Casimir bounds for Ni₈Cu₂ as a trivalent cage of 2 triangles, 3 quadrilaterals and 2 hexagons

Sites 1, 2, 3, 4, 7, 8, 9, 10 are Ni²⁺ (s = 1); sites 5, 6 are Cu²⁺ (s = 1/2). H = Σ J Sᵢ·Sⱼ over 15 bonds (model values, cm⁻¹):
J = 60 on 5–6
J = 20 on 1–6, 4–5, 5–10, 6–7
J = 10 on 1–2, 1–7, 2–3, 2–8, 3–4, 3–9, 4–10, 7–8, 8–9, 9–10
Bound E₀, the lowest of its 26,244 energies, by splitting H into solvable pieces.

Bounds are rounded outwards (lower ones down, upper ones up). Gaps, the slack and its shares come from the printed numbers.

If H is a sum of pieces, E₀ is at least the sum of their lowest eigenvalues. S(A) sums the spins on the sites A, so S(A)² = Σ s(s+1) + 2Σ Sᵢ·Sⱼ. Two such spins of sizes a and b, coupled to c (written a ⊗ b → c), have S(A)·S(B) = [c(c+1) − a(a+1) − b(b+1)]/2. Images are under the 4 symmetries generated by (1 4)(2 3)(5 6)(7 10)(8 9) and (1 7)(2 8)(3 9)(4 10).

Minimizing each bond, E₀ ≥ −10×10×1×(1 + 1) − 4×20×(1/2)×(1 + 1) − 60×(1/2)×(1/2 + 1) = −325. That would need S₂·S(1,3,8) = −3×2 = −6, below its minimum −4.

A star is a site with some of its neighbours. A linear program shares the couplings among stars:
  5 S₁·S(2,6,7) ≥ −5×1×(5/2 + 1) = −17.5; likewise S₄·S(3,5,10), S₇·S(1,6,8) and S₁₀·S(4,5,9)
  5 S₂·S(1,3,8) ≥ −5×1×(3 + 1) = −20; likewise S₃·S(2,4,9), S₈·S(2,7,9) and S₉·S(3,8,10)
  15 S₅·S(4,6) ≥ −15×(1/2)×(3/2 + 1) = −18.75; likewise S₅·S(6,10), S₆·S(1,5) and S₆·S(5,7)
Pairs in several pieces get their full J: 2×5 = 10 on 1–2, 1–7, 2–3, 2–8; 15 + 5 = 20 on 1–6; 4×15 = 60 on 5–6 (and pairs equivalent by symmetry). So E₀ ≥ −4×17.5 − 4×20 − 4×18.75 = −225. Triangles such as S(1,6,7)² gain nothing. Bicliques such as S(1,8)·S(2,7) gain nothing.

S(A)², S(B)² and S(A)·S(B) commute, so mixed pieces are solvable too, bonded or not:
  (60/19) S(1,6)·S(2,5,7) + (10/3) S(1,6)² + (10/19) S(2,5,7)² is least at 3/2 ⊗ 5/2 → 1: (60/19)×(−21/4) + (10/3)×(15/4) + (10/19)×(35/4) = 10/19 [4 images]
  −(205/57) S₅·S(1,2,7,8) + (35/38) S(1,2,7,8)² is least at 1/2 ⊗ 0 → 1/2: −(205/57)×0 + (35/38)×0 = 0 [2 images]
  (155/38) S₂·S(1,3,8) + (155/228) S(1,3,8)² is least at 1 ⊗ 3 → 2: (155/38)×(−4) + (155/228)×12 = −155/19 [4 images]
  (1535/171) S₅·S(4,6,10) + (35/38) S(4,6,10)² is least at 1/2 ⊗ 3/2 → 1: (1535/171)×(−5/4) + (35/38)×(15/4) = −10625/1368 [2 images]
  −(140/57) S₁·S(5,8) + (140/171) S(5,8)² is least at 1 ⊗ 3/2 → 5/2: −(140/57)×(3/2) + (140/171)×(15/4) = −35/57 [4 images]
  (35/38) S₂·S(1,3) − (155/228) S(1,3)² is least at 1 ⊗ 2 → 1: (35/38)×(−3) − (155/228)×6 = −130/19 [4 images]
  −(205/114) S₂·S(6,7) + (205/342) S(6,7)² is least at 1 ⊗ 3/2 → 5/2: −(205/114)×(3/2) + (205/342)×(15/4) = −205/456 [4 images]
  −(155/114) S₂·S(6,9) + (155/342) S(6,9)² is least at 1 ⊗ 3/2 → 5/2: −(155/114)×(3/2) + (155/342)×(15/4) = −155/456 [4 images]
  (5030/171) S₅·S₆ ≥ −(5030/171)×(1/2)×(1/2 + 1) = −2515/114
Pairs in several pieces get their full J: 155/38 + 60/19 + 35/19 + 35/38 = 10 on 1–2; 155/114 − 155/114 = 0 on 1–3; 60/19 + 35/19 + 20/19 − 140/57 − 205/57 = 0 on 1–5; 1535/171 + 20/3 + 60/19 + 205/171 = 20 on 1–6; 2×60/19 + 2×35/19 = 10 on 1–7; 35/19 + 155/114 + 20/19 − 205/114 − 140/57 = 0 on 1–8; 2×155/38 + 2×35/38 = 10 on 2–3; 280/171 + 20/19 + 155/171 − 205/57 = 0 on 2–5; 60/19 − 155/114 − 205/114 = 0 on 2–6; 2×155/38 + 35/19 = 10 on 2–8; 2×155/114 − 2×155/114 = 0 on 2–9; 5030/171 + 2×1535/171 + 4×60/19 = 60 on 5–6 (and pairs equivalent by symmetry). Subtract the squares' s(s+1) terms, (6635/171)×2 + (4235/171)×(3/4) = 65785/684. So E₀ ≥ 4×10/19 − 4×155/19 − 2×10625/1368 − 4×35/57 − 4×130/19 − 4×205/456 − 4×155/456 − 2515/114 − 65785/684 = −11245/57.

Any state's mean energy bounds E₀ from above. A collinear state with 2, 4, 5, 7, 9 down frustrates 1–6, 4–5 and gives −15 − 12×10 + 2×10 = −115. In a coupled state Sᵢ acts as gᵢS(A) (projection theorem), with g = 1 at first. Joining A to B adds the energy K times the product S(A)·S(B), where K = Σ J gᵢgⱼ over the bonds between them:
  Align S(2,7) to 2: g = 1/2.
  Align S(3,10) to 2: g = 1/2.
  S₅ with S₆, 1/2 ⊗ 1/2 → 0: product (0 − 0.75 − 0.75)/2 = −0.75, K = 60, energy −45.
  S(3,10) with S₄, 2 ⊗ 1 → 1: product (2 − 6 − 2)/2 = −3, K = 2×10×(1/2) = 10, energy −30; g scales by (6 − 3)/2 = 3/2 and −1/2.
  S(3,4,10) with S₈, 1 ⊗ 1 → 2: product (6 − 2 − 2)/2 = 1, K = 0, energy 0; g scales by 1/2 and 1/2.
  S(3,4,8,10) with S₉, 2 ⊗ 1 → 1: product (2 − 6 − 2)/2 = −3, K = 2×10×(3/8) + 10×(1/2) = 12.5, energy −37.5; g scales by (6 − 3)/2 = 3/2 and −1/2.
  S₁ with S(2,7), 1 ⊗ 2 → 1: product (2 − 2 − 6)/2 = −3, K = 2×10×(1/2) = 10, energy −30; g scales by (2 − 3)/2 = −1/2 and 3/2.
  S(1,2,7) with S(3,4,8,9,10), 1 ⊗ 1 → 0: product (0 − 2 − 2)/2 = −2, K = 10×(9/16)×(3/4) + 2×10×(3/4)×(3/4) = 495/32, energy −30.9375.
So E₀ ≤ −45 − 2×30 − 37.5 − 30.9375 = −173.4375, with S = 0.

method | certified E₀ | relative gap to −182.67
15 bonds | ≥ −325.00 | 78%
+ 40 stars | ≥ −225.00 | 23%
+ 2 triangles | ≥ −225.00 | 23%
+ 3 bicliques | ≥ −225.00 | 23%
29 pieces as above | ≥ −197.29 | 8.0%
best mixed pieces found (0.5 s) | ≥ −196.29 | 7.5%
SDP, ⟨O†O⟩ ≥ 0 for O linear in the spins (15 moments, <0.1 s) | ≥ −267.14 | 46%
SDP, O quadratic (275 moments, 0.2 s) | ≥ −184.21 | 0.84%
collinear | ≤ −115.00 | 37%
coupled | ≤ −173.43 | 5.1%
diagonalization (blocks ≤ 1030, 1 s) | −182.68 to −182.67 | 0

Uncertified ⟨Sᵢ·Sⱼ⟩, averaged over images, in the ground state (coupled state in brackets): −1.393 (−1.313) on 1–2, −0.098 (0.000) on 1–6, −1.417 (−1.500) on 1–7, −1.185 (−1.172) on 2–3, −1.252 (−1.125) on 2–8, −0.701 (−0.750) on 5–6. The last split's slack, −182.67 + 197.29 = 14.62, divides among its pieces by how far their means in that state (from unrounded correlations) exceed their minima:
piece | mean | minimum | share with images
(1535/171) S₅·S(4,6,10) + (35/38) S(4,6,10)² | −6.0 | −10625/1368 | 24%
(35/38) S₂·S(1,3) − (155/228) S(1,3)² | −6.23 | −130/19 | 17%
(60/19) S(1,6)·S(2,5,7) + (10/3) S(1,6)² + (10/19) S(2,5,7)² | 1.04 | 10/19 | 14%
(5030/171) S₅·S₆ | −20.63 | −2515/114 | 10%
−(205/57) S₅·S(1,2,7,8) + (35/38) S(1,2,7,8)² | 0.62 | 0 | 8%
−(155/114) S₂·S(6,9) + (155/342) S(6,9)² | −0.04 | −155/456 | 8%
−(140/57) S₁·S(5,8) + (140/171) S(5,8)² | −0.35 | −35/57 | 7%
(155/38) S₂·S(1,3,8) + (155/228) S(1,3,8)² | −7.94 | −155/19 | 6%
−(205/114) S₂·S(6,7) + (205/342) S(6,7)² | −0.26 | −205/456 | 5%
Rounding makes the shares total 99%.

Diagonalization finds S = 0 for the ground state. It puts other total spins, led by 1, above −176.38, so at least 6.29 cm⁻¹ higher.